Extended Bose–Hubbard model on the chain with third neighbours at filling 1

Each site of the infinite chain with third neighbours (short bonds join i to i + 1, and long bonds i to i + 3) holds any number of bosons, n = b†b. A site has 2 short bonds and 2 long bonds.
H = −Σ_short K_ij − ¼ Σ_long K_ij + 8 Σ_short n_i n_j + 2 Σ_long n_i n_j + Σ u_i, with K_ij = b_i†b_j + h.c. and u = 8n(n − 1).
Bound e, the lowest energy per site at mean density ⟨n⟩ = 1.

Bounds and percentage ranges are rounded outwards (lower ends down, upper ends up). Gaps and other percentages come from the printed numbers.

Anderson's bound writes H as a sum of overlapping cluster Hamiltonians h, each at least its lowest level. A chemical potential handles the density: replacing u by v = u − 15.2n shifts e by −15.2. Each h conserves N = Σ n, so small N can be diagonalized (levels at or near the minimum are rounded down, to certified floors). For the tail of large N, h is bounded by a sum of one-site floors, since ±K_ij ≤ n_i + n_j, and n_i n_j ≥ 0.
A short bond has h = −K₁₂ + 8n₁n₂ + 0.4(v₁ + v₂). On |1, 1⟩, |2, 0⟩ (symmetrized) it is [−4.16, −2; −2, −5.76]. For N = 0…5 the lowest levels are 0, −7.08, −7.1141, −0.273, 13.113, 32.785. For whole n the floor is 3.2n² − 10.28n ≥ 8n − 26.04 on each end, so h ≥ 8N − 52.08, which is at least −4.08 from N = 6 on.
A long bond has 1/4 times the h of a short bond.
So e ≥ 15.2 − 7.1141 − 1.7786 ≥ 6.307.

Trial states bound e from above. The best Gutzwiller product of one-site states that was found has n = 1. On-site energy 0, neighbours' interaction 10 and hopping 0 give e ≤ 10.000. Products of clusters of 2 sites, holding 1/2 of the short bonds, give 9.764. A pair gas starts from n = 1 everywhere, with energy 10. Exciting a bond to (|2, 0⟩ + |0, 2⟩)/√2 costs Δ = 8 and 14, with matrix element τ = 2 and 1/2 on short and long bonds. Let ψ be the square root of a distribution that excites disjoint bonds with weight y² each, y = 0.21 and 0.032. As ψ ≥ 0 and no off-diagonal element of H is positive, other hops can be dropped, and a bond that is excited with probability w adds at most w(Δ − 2τ/y). The monomer–dimer recursion gives w ≥ 0.03887 and 0.0008684. With 1 and 1 bonds per site that adds at most −0.444, so e ≤ 9.556. Matrix-product states of bond dimension 2, 4, 8 and 12 give 9.742, 7.864, 7.864 and 7.864.

In the table, a cluster's bonds first have equal weights within a class, each with its share of its ends. Then each u, n, K_ij and n_i n_j gets its own weight. The chemical potential is optimized for every entry. Sectors up to the listed N are certified one by one, on symmetric states, which hold the lowest level by Perron–Frobenius. Two 4-rings on one bond include any other bond among their sites. A star is all the bonds at one site. An asterisk means that the tail's floor is reached, so a higher N could do better. Reweighting the two 4-rings on one bond stalled, so that entry repeats the equal weights' bound. Gaps from the reweighted bounds to 7.864 are relative to T = 0.287, the size of the hopping energy in the matrix-product state.
clusters | sites | N ≤ | states in the largest sector | e ≥ (equal) | e ≥ (reweighted) | gap | seconds
bonds | 2, 2 | 24 | 13 | 6.307 | 6.307 | 543% | 0.4
4-rings | 4, 4 | 15 | 408 | 7.622 | 7.705 | 55% | 2
4 consecutive sites | 4 | 12 | 231 | 7.700* | 7.705 | 55% | 0.4
stars | 5 | 32 | 16473 | 7.756 | 7.793 | 25% | 16
5 consecutive sites | 5 | 23 | 8814 | 7.805 | 7.829 | 12% | 9
two 4-rings on one bond | 6, 6 | 22 | 80730 | 7.774* | 7.774* | 31% | 400
6 consecutive sites | 6 | 28 | 118728 | 7.817 | 7.846 | 6.3% | 310

Once averaged over the lattice's symmetries, a state has the same ⟨n⟩, ⟨u⟩ and ⟨K⟩ throughout each class, and reweighting exploits that. The optimum of the equally weighted 6 consecutive sites has these uncertified averages:
part | averages | its best share of the class's u or K
α: 2 sites of degree 2 | ⟨n⟩ = 1.00, ⟨u⟩ = 7.804 | 0.06
β: 2 sites of degree 3 | ⟨n⟩ = 1.00, ⟨u⟩ = 7.720 | 0.47
γ: 2 sites of degree 3 | ⟨n⟩ = 1.00, ⟨u⟩ = 7.802 | 0.47
2 short bonds α–β | ⟨K⟩ = 0.43 | 0.38
2 long bonds α–γ | ⟨K⟩ = 0.17 | 0.52
2 short bonds β–γ | ⟨K⟩ = 0.31 | 0.29
1 long bond β–β | ⟨K⟩ = 0.13 | 0.48
1 short bond γ–γ | ⟨K⟩ = 0.32 | 0.33
After reweighting, ⟨u⟩ = 7.818 to 7.829 on sites, ⟨K⟩ = 0.30 on short bonds and ⟨K⟩ = 0.16 on long bonds. Leaving the weights of n, of u or of the bonds unoptimized gives 7.839, 7.843 or 7.821. With all weights free, also making equivalent sites agree on every P(n) up to n = 4 gives 7.847. Thus 7.847 ≤ e ≤ 7.864, and the Gutzwiller bound is too high by 744% to 751% of T.

With the hopping scaled by s, using reweighted 4 consecutive sites:
s | e ≥ | Gutzwiller e ≤ | its largest |⟨b⟩|
1/4 | 7.985 | 10.000 | 0
1/2 | 7.939 | 10.000 | 0
3/4 | 7.852 | 10.000 | 0
5/4 | 7.480 | 9.962 | 0.44
3/2 | 7.170 | 9.775 | 0.63
2 | 6.347 | 8.001 | <0.01
As e is concave in s, the true hopping energy at s = 1 is at least (7.17 − 7.864)/0.5 = −1.388 and at most (7.864 − 7.985)/0.75 < −0.161.